Quantum Max Cut on a graph with 6 vertices and 14 edges, with weights

On 6 qubits, hᵢⱼ = (1 − SWAPᵢⱼ)/2 projects on a singlet. Bound the top eigenvalue λ of Σ w hᵢⱼ over the 14 edges:
w = 2 on 1–2, 1–3, 1–4, 1–5, 2–6, 3–6, 4–6, 5–6
w = 1 on 2–3, 2–4, 2–5, 3–4, 3–5, 4–5

Bounds are rounded outwards (lower ones down, upper ones up). Percentages come from the printed bounds, and the share of λ that the matching achieves is rounded down.

Any state's score bounds λ from below. A maximum cut, {1,6} | {2,3,4,5}, misses 2–3, 2–4, 2–5, 3–4, 3–5, 4–5, and scores 16/2 as a product state. Singlets on the matching 1–5, 2–3, 4–6 leave 1/4 on the other edges, and score 5 + 17/4 = 9.25.

From above, a star of d edges has Σh ≤ (d+1)/2, so the positive parts of 2⟨h⟩ − 1 form a fractional matching. Its dual, yᵢ + yⱼ ≥ w with y = 3/2 on {1,6} and 1/2 on {2,3,4,5}, gives λ ≤ (22 + 5)/2 = 13.5.

Squares of Hermitian operators are nonnegative, and expand by h² = h and {hᵢⱼ, hᵢₖ} = (hᵢⱼ + hᵢₖ − hⱼₖ)/2. Images are under the 48 symmetries generated by (4 5), (3 4), (2 3) and (1 6).
  (9 − 4(h₁₂ + h₁₃ + h₁₄ + h₁₅))² = 81 − 32(h₁₂ + h₁₃ + h₁₄ + h₁₅) − 8(h₂₃ + h₂₄ + h₂₅ + h₃₄ + h₃₅ + h₄₅), weight 1, 2 images
The weighted sum is ≥ 0, with constant 2×81 = 162. Each coefficient of −h should reach 16w:
  8 edges like 1–2: 32
  2–3, 2–4, 2–5, 3–4, 3–5, 4–5: 2×8 = 16
So λ ≤ 162/16 = 10.125.

Diagonalization certifies 9.99999 ≤ λ ≤ 10.00001. Measured from the lower end, the stars are 35% off and these squares 1.3%. At level k of a hierarchy, a semidefinite program finds the best sum of squares of degree-k polynomials in Paulis or swaps:
  Pauli level 1 (3 moments): λ ≤ 13.0001, 30% off
  swap level 1 (7 moments): λ ≤ 10.1251, 1.3% off
  Pauli level 2 (7 moments): λ ≤ 10.1251, 1.3% off
  swap level 2 (9 moments): λ ≤ 10.00001, <0.001% off

Uncertified ⟨h⟩ at swap level 1 (in brackets, one of several top eigenstates, symmetrized), for one edge of each symmetry class: 0.56 (0.50) on 1–2, 0.19 (0.33) on 2–3.

Total spin 3 scores 0. For each lower total spin S, the top eigenvalue, and its bound from swap level 1 with ⟨hS²⟩ = S(S+1)⟨h⟩ imposed:
  S = 2, irrep [5,1], dimension 6 − 1 = 5: 6; bound 6.001
  S = 1, irrep [4,2], dimension 15 − 6 = 9: 10; bound 10.001
  S = 0, irrep [3,3], dimension 20 − 15 = 5: 10; bound 10.001
Only S = 0 and 1 have bounds reaching λ.

By the printed squares alone, the matching achieves 9.25/10.125 ≥ 91.3% of λ.